A conformal image of the disc, of degree 7 and with twofold symmetry

The region is the image of |z| < 1 under f = z + z³/12 + z⁷/14. Bound the lowest eigenvalue λ of the continuum −∇² with a hard wall.

Bounds are rounded outwards (lower ones down, upper ones up). Gaps and percentages come from the printed bounds.

Here f′ = 1 + z²/4 + z⁶/2, and 1/4 + 1/2 ≤ 1, so Re f′ > 0 and f is one-to-one. Pulled back to the disc, with z = r exp(iθ), the problem is −∇²ψ = λ|f′|²ψ. The area is π(1 + 1/48 + 1/28) ≤ 1.05655π, so with j = 2.4048255…, Faber–Krahn gives λ ≥ j²/1.05655 ≥ 5.473. The trial state 1 − r² gives λ ≤ 1/(1/6 + 1/960 + 1/2016) ≤ 5.946. The torsion function solves −∇²w₁ = |f′|² term by term:

source | term of w₁ | ∫source×w₁/π
1 | (1 − r²)/4 | 685/5376
r⁴/16 | (1 − r⁶)/576 | 0.001339
r¹²/4 | (1 − r¹⁴)/784 | 0.001157
r²/2 × cos 2θ | (r² − r⁴)/24 × cos 2θ | 1/1152
r⁸/4 × cos 4θ | (r⁴ − r¹⁰)/336 × cos 4θ | 0.000016
r⁶ × cos 6θ | (r⁶ − r⁸)/28 × cos 6θ | 1/3136

The last column adds up to m₁ ≤ 0.13112. The disc with the same torsional rigidity πm₁ has a lower level (Kohler-Jobin), so λ ≥ j²/√(8m₁) ≥ 5.6466. Iterate −∇²wₙ₊₁ = |f′|²wₙ exactly, with mₙ = ∫|f′|²wₙ/π and m₀ = area/π. Then wₙ has the energy m₂ₙ₋₁/m₂ₙ, an upper bound, and the variance m₂ₙ₋₂/m₂ₙ − (m₂ₙ₋₁/m₂ₙ)². From below, Payne–Rayner's (∫ψ)² ≥ (4π/λ)∫ψ² gives λ²ⁿ⁺¹ ≥ 4/m₂ₙ, and Temple can use λ₂ ≥ 10.9, twice Faber–Krahn's bound (Krahn–Szegő).

n | m₂ₙ₋₁ | m₂ₙ | variance | Payne–Rayner | Temple | upper | Temple's gap/upper | time so far
1 | 0.1311173 | 0.02199395 | 12.5 | 5.6656 | 3.430 | 5.962 | 42% | 2 ms
2 | 0.003814532 | 0.0006652675 | 0.183 | 5.6991 | 5.698 | 5.734 | 0.63% | 10 ms
3 | 0.0001161466 | 2.028186×10⁻⁵ | 0.0069 | 5.7071 | 5.7253 | 5.7267 | 0.024% | 40 ms

The best mixtures of the first two, three and four iterates put λ in [5.710, 5.728], [5.726247, 5.726321] and [5.726313, 5.726314]. Against the last upper bound, Faber–Krahn is 4.4% too low, and Kohler-Jobin 1.4%.